A lower bound on the ¹S energy of Rb³³⁺ from three moments of the distance between electrons

In Rb³³⁺, N = 4 electrons move around a fixed nucleus of charge Z = 37. In atomic units their nonrelativistic Hamiltonian is H = Σ h_i + Σ 1/r_ij, with h = −½∇² − Z/r and the second sum over the 6 pairs. We bound E, the lowest energy with total spin S = 0, orbital angular momentum L = 0 and even parity, in the continuum and not just in a basis set. H conserves those and the z components of S and L, so we fix them all. States and levels of H always mean those of this sector. Working is shown rounded, but the final bounds have been verified in interval arithmetic from the exact integrals. Bounds on E are rounded outwards, and the windows between them come from the printed numbers. Some other working uses unrounded values, so its last digits may not match, and a number printed as zero may only be small.

Shells and pairs
The levels of h are −Z²/2n², which is −684.5 for the K shell (1s) and −171.125 for the L shell (2s and 2p). Call everything orthogonal to them external, or X. There h ≥ −Z²/18 = −76.1. The lowest occupation of the shells is K²L², with a one-electron energy of −(5/4)Z² = −1711.25. It has two ¹S terms, from the configurations A = 1s² 2s² and B = 1s² 2p².

The mean of any function of r₁₂ in a pair state is a combination of the direct and exchange radial integrals F^k and G^k of its k-th Legendre component. For Z = 1 these are:
integral | r₁₂ | 1/r₁₂ | 1/r₁₂²
F⁰(1s,1s) | 35/16 | 5/8 | 2/3
F⁰(1s,2s) | 1007/162 | 17/81 | 0.09007
G⁰(1s,2s) | −896/19683 | 16/729 | 512/10935
F⁰(1s,2p) | 2549/486 | 59/243 | 0.08833
G¹(1s,2p) | −896/2187 | 112/2187 | 256/3645
F⁰(2s,2s) | 2167/256 | 77/512 | 4/105
G¹(2s,2p) | −837/256 | 45/512 | 3/56
F⁰(2p,2p) | 1815/256 | 93/512 | 11/210
F²(2p,2p) | −165/256 | 45/512 | 2/21

They scale as 1/Z, Z and Z². Here are the pair states at Z = 37, with the mean number of pairs that the ¹S terms have in each.
pair | number in A | number in B | integrals | ⟨r₁₂⟩ | ⟨1/r₁₂⟩ | ⟨1/r₁₂²⟩
1s² ¹S | 1 | 1 | F⁰ | 0.05912 | 23.12 | 912.7
1s2s ¹S | 1 | 0 | F⁰ + G⁰ | 0.1668 | 8.578 | 187.4
1s2s ³S | 3 | 0 | F⁰ − G⁰ | 0.1692 | 6.953 | 59.20
1s2p ¹P° | 0 | 1 | F⁰ + (1/3)G¹ | 0.1381 | 9.615 | 153.0
1s2p ³P° | 0 | 3 | F⁰ − (1/3)G¹ | 0.1454 | 8.352 | 88.87
2s² ¹S | 1 | 0 | F⁰ | 0.2288 | 5.564 | 52.15
2p² ¹S | 0 | 1 | F⁰ + (2/5)F² | 0.1846 | 8.021 | 123.9
The pairs 2s² ¹S and 2p² ¹S have the same symmetry. The element between them, −G¹(2s,2p)/√3, is 0.05102 for r₁₂, −1.878 for 1/r₁₂ and −42.34 for 1/r₁₂². That is all that connects A and B.

The upper bound
Summed over the pairs, the repulsion is 23.12 + 8.578 + 3·6.953 + 5.564 = 58.1 in A, likewise 65.8 in B, and −1.9 between them. The lower eigenvalue of that matrix is 57.7, so the hydrogenic state has the energy −1653.6. With Z − q in place of Z in its orbitals, it has −(5/4)(Z² − q²) + 1.559(Z − q). That is least at q = 0.624, and gives E ≤ −1654.0. Hydrogenic orbitals with the separate charges 36.7 for 1s and 35.8 for 2s, made orthogonal in order of n, give E ≤ −1653.8 from A alone, which is no better.

A first lower bound
Bazley's inequality says that 1/r₁₂ ≥ Π(Π r₁₂ Π)⁻¹Π for any projector Π on pair states. For each pair we may choose Π according to where the other electrons are, since that commutes with everything that acts on the pair. Take Π to project on the KK, KL or LL pair states, whichever makes the number of K electrons 2. The resulting Hamiltonian conserves the occupation of the shells. With two K electrons, each pair within the K and L shells keeps a repulsion of 1/⟨r₁₂⟩. The exception is 2s² ¹S with 2p² ¹S, whose 2 × 2 matrix has to be inverted. That gives them 4.658 and 5.771, with −1.287 between them. All other pairs keep nothing.

In K²L² the repulsion kept is 16.91 + 5.996 + 3·5.909 + 4.658 = 45.3 in A, likewise 50.6 in B, and −1.3 between them. The lower eigenvalue of that matrix is 45.0, which gives an energy of −1666.3. In K²LX, the K and L electrons must have spin 1/2. Of such terms, 1s² 2s ²S keeps the least repulsion, 16.91 + (1/2)·5.996 + (3/2)·5.909 = 28.8. In the same way, each other occupation that occurs in the sector has a floor under its energy.
occupation | one-electron energy ≥ | lowest term | repulsion kept | floor
K²LX | −1616.2 | 1s² 2s ²S | 28.8 | −1587.4
K²X² | −1521.1 | 1s² ¹S | 16.9 | −1504.2
KL³ | −1197.9 | – | 0 | −1197.9
KL²X | −1102.8 | – | 0 | −1102.8
KLX² | −1007.7 | – | 0 | −1007.7
L⁴ | −684.5 | – | 0 | −684.5
L³X | −589.4 | – | 0 | −589.4
L²X² | −494.4 | – | 0 | −494.4
Of the remaining occupations that symmetry doesn't rule out, KX³ has the lowest floor, −912.7.
Every floor is higher, so E ≥ −1666.3.

Spending the spare energy
The other occupations have energy to spare, and we can trade it for more repulsion in the lowest one. Write V = 1/r₁₂, W = Π(Π r₁₂ Π)⁻¹Π and Q = 1 − Π. Bazley's inequality loses Δ = ΠVΠ − W. For any operator Y, expanding (1 − r₁₂Y)†V(1 − r₁₂Y) ≥ 0 gives V ≥ Y + Y† − Y†r₁₂Y. With Y = (1 − τ)W + τVΠ, that is V ≥ ΠVΠ − (1 − τ)²Δ + τ(QVΠ + ΠVQ). The last term takes the pair out of Π, and we remove it by completing a square with any κ > 0:
V ≥ ΠVΠ − (1 − τ)²Δ − τ²σ²/κ − κQ, where σ² = ΠV²Π − (ΠVΠ)².
The best τ is Δκ/(Δκ + σ²), which recovers τΔ. In return, a pair that is outside Π now attracts with strength κ. We use this only where the other electrons' shells are those of K²L² less a pair in Π, with its own κ and τ for KK, KL and LL pairs, and keep Bazley's inequality elsewhere.

For example, 1s2s ³S has Δ = 6.953 − 1/0.1692 = 1.04 and σ² = 59.20 − 6.953² = 10.9. For small κ a class of pairs recovers about κΔ²/σ². Summed over the pairs:
pairs | Δ | σ² | Δ²/σ² in A
KK | 6.21 | 378 | 0.10
KL | 5.71 in A, 6.80 in B | 146 in A, 118 in B | 0.22
LL | 0.906 in A, 2.25 in B, −0.591 between | 17.7 in A, 56.0 in B, −16.8 between | 0.047

Each other occupation pays for every pair whose removal leaves the same shells as removing a pair from K²L². Its spare energy, the height of its floor above −1666.3, has to cover both that payment and the gain in the bound.
occupation | spare energy | payment
K²LX | 78.8 | 2κ_KL + κ_LL
K²X² | 162.1 | κ_LL
KL³ | 468.4 | 3κ_KK + 3κ_KL
KL²X | 563.4 | κ_KK + 2κ_KL
KLX² | 658.5 | κ_KL
L⁴ | 981.8 | 6κ_KK
L³X | 1077 | 3κ_KK
L²X² | 1172 | κ_KK

The occupation with the least to spare for each payment is K²LX. A unit of its spare energy buys at first 0.22/2 = 0.11 from KL pairs or 0.047 from LL pairs. It pays nothing for KK pairs, so only the other occupations limit κ_KK. We optimize the prices in several forms, to two digits, and note which occupation has the least left over.
form | κ_KK | κ_KL | κ_LL | least left over | gain
all equal | 24 | 24 | 24 | K²LX | 5.0
only KK pairs | 150 | 0 | 0 | KL³ | 4.4
only KK and KL pairs | 110 | 35 | 0 | K²LX | 7.3
only KK and LL pairs | 150 | 0 | 73 | K²LX | 5.0
all free | 120 | 30 | 9.6 | K²LX | 7.5

The proof
KK pairs: σ²/κ is 378/120 = 3.15, so take τ = 0.66 ≈ 6.21/(6.21 + 3.15). The loss is 0.34²·6.21 + 0.66²·3.15 = 2.09.
KL pairs: σ²/κ is 146/30 = 4.88, so take τ = 0.54 ≈ 5.71/(5.71 + 4.88). The loss is 0.46²·5.71 + 0.54²·4.88 = 2.63 in A, 2.58 in B.
LL pairs: σ²/κ is 17.7/9.6 = 1.84, so take τ = 0.33 ≈ 0.906/(0.906 + 1.84). The loss is 0.67²·0.906 + 0.33²·1.84 = 0.607 in A, 1.65 in B, −0.456 between.
So K²L² keeps a repulsion of 52.8 in A, 59.5 in B and −1.4 between them, with the lower eigenvalue 52.5, for an energy of −1658.7. After paying, the lowest other floors are −1587.4 − 2·30 − 9.6 = −1657.0 for K²LX, −1197.9 − 3·120 − 3·30 = −1647.9 for KL³ and −1504.2 − 9.6 = −1513.8 for K²X².

Result
−1658.8 ≤ E ≤ −1654.0. The window of 4.8 is 8.3% of the hydrogenic state's repulsion, where Bazley's inequality alone left 12.3.